Weighted Anderson clusters for a spin-(½, 3/2, ½) Heisenberg strip with three sites, two triangles and two pentagons per cell

Each cell n ∈ ℤ has spins aₙ, bₙ and cₙ of lengths ½, 3/2 and ½ (ħ = 1), and

H = Σₙ [aₙ·bₙ + cₙ·bₙ₊₁ + aₙ·cₙ + aₙ·bₙ₊₁ + bₙ·cₙ + 0.5 cₙ·aₙ₊₂].

Bound the ground-state energy per cell, e, by sharing each coupling among its copies in a finite cluster, equally and then optimally.

Gaps come from the printed, rounded bounds.

If the translates of K add up to H, then e is at least K's lowest level. All bounds are verified and rounded outwards. On the consecutive sites c₁, a₂, b₂, c₂, a₃, b₃ (written c₁…b₃), equal shares give

K = (1/2) (a₂·b₂ + a₃·b₃ + c₁·b₂ + c₂·b₃ + c₁·a₃) + a₂·c₂ + a₂·b₃ + b₂·c₂.

The lowest sectors of K begin at −3.499 for total spin 0 (6 multiplets), −3.9785 for 1 (14), −3.378 for 2 (15) and −2.163 for 3 (11). So e ≥ −3.979.

The lowest multiplet has ⟨a₂·b₂⟩ = −0.56 and ⟨a₃·b₃⟩ = −1.24; ⟨c₁·b₂⟩ = −1.24 and ⟨c₂·b₃⟩ = −0.56. To first order, moving part of a positive coupling to a copy with a higher mean raises the level. Optimizing and rounding gives

K = 0.75 a₂·b₂ + 0.25 a₃·b₃ + 0.25 c₁·b₂ + 0.75 c₂·b₃ + a₂·c₂ + a₂·b₃ + b₂·c₂ + 0.5 c₁·a₃.

The lowest sectors of K begin at −2.872 for total spin 0, −3.726 for 1, −3.679 for 2 and −2.828 for 3. So e ≥ −3.726. This cluster's −3.712 in the table below uses the shares before rounding.

Matrix-product states of bond dimension χ give e ≤ −3.241 (χ = 2), −3.509 (χ = 4), −3.543 (χ = 8) and −3.548 (χ = 16 to 48). For 9 of the 13 clusters tried, picked by their results, the table has the lower bound with equal shares, that level's total spin, and the bound with optimized shares. A gap is the distance to −3.548 as a fraction of |e| ≈ 3.548.

cluster | spins | states | equal shares | total spin | gap | optimized | gap | time
c₁…b₃ | 6 | 256 | −3.979 | 1 | 12% | −3.712 | 4.6% | 0.03 s
a₁…a₃ | 7 | 512 | −3.972 | 3/2 | 12% | −3.852 | 8.6% | 0.05 s
c₁…c₃ | 7 | 512 | −3.937 | ½ | 11% | −3.690 | 4.0% | 0.06 s
b₁…b₃ | 7 | 1024 | −3.794 | 5/2 | 6.9% | −3.638 | 2.5% | 0.07 s
a₁…b₃ | 8 | 2048 | −3.704 | 2 | 4.4% | −3.613 | 1.8% | 0.2 s
a₁…c₃ | 9 | 4096 | −3.723 | 3/2 | 4.9% | −3.592 | 1.2% | 0.3 s
b₁…b₄ | 10 | 16384 | −3.699 | 3 | 4.3% | −3.591 | 1.2% | 1 s
c₁…c₄ | 10 | 8192 | −3.799 | 1 | 7.1% | −3.585 | 1.0% | 0.5 s
c₁…a₅ | 11 | 16384 | −3.840 | 3/2 | 8.2% | −3.585 | 1.0% | 2 s

So −3.585 ≤ e ≤ −3.548. The lower bound comes from the row c₁…c₄, by a separate certificate that is not printed. Optimized, b₁…b₃ already beats the −3.699 of ten spins with equal shares.

On c₁…c₄, the rounded shares below, listed from left to right, prove e ≥ −3.586. This cluster's −3.585 in the table above uses the shares before rounding. At the optimum, some state of the lowest level gives all copies of a term one mean. The means are uncertified.

term | copies' means at equal shares | new shares | common mean at the optimum | trial state
aₙ·bₙ | −0.82, −0.78, −1.22 | 0.39, 0.55, 0.06 | −0.944 | −0.953
cₙ·bₙ₊₁ | −1.24, −0.87, −0.83 | 0.04, 0.47, 0.49 | −0.950 | −0.953
aₙ·cₙ | 0.24, 0.24, 0.25 | 0.45, 1.46, −0.91 | 0.247 | 0.249
aₙ·bₙ₊₁ | −1.07, −1.07 | 0.52, 0.48 | −0.997 | −0.973
bₙ·cₙ | −1.04, −1.02, −1.18 | 0.36, 0.57, 0.07 | −0.988 | −0.973
cₙ·aₙ₊₂ | 0.06, 0.07 | 0.15, 0.35 | 0.095 | 0.108

Periodic rings have the uncertified energies per cell −3.5417 for 3 cells (above [−3.585, −3.548]) and −3.5444 for 4 (above).

With coupling J on cₙ·aₙ₊₂, the cluster c₁…b₃ has these rounded best shares. The upper bounds use χ ≤ 16.

J | equal-share bound | shares of aₙ·bₙ | cₙ·bₙ₊₁ | e ≥ | e ≤
0.25 | −4.004 | 0.88, 0.12 | 0.12, 0.88 | −3.711 | −3.578
0.75 | −3.967 | 0.68, 0.32 | 0.32, 0.68 | −3.758 | −3.523
1 | −3.972 | 0.6, 0.4 | 0.4, 0.6 | −3.833 | −3.505
1.5 | −4.082 | 0.491, 0.509 | 0.509, 0.491 | −4.073 | −3.492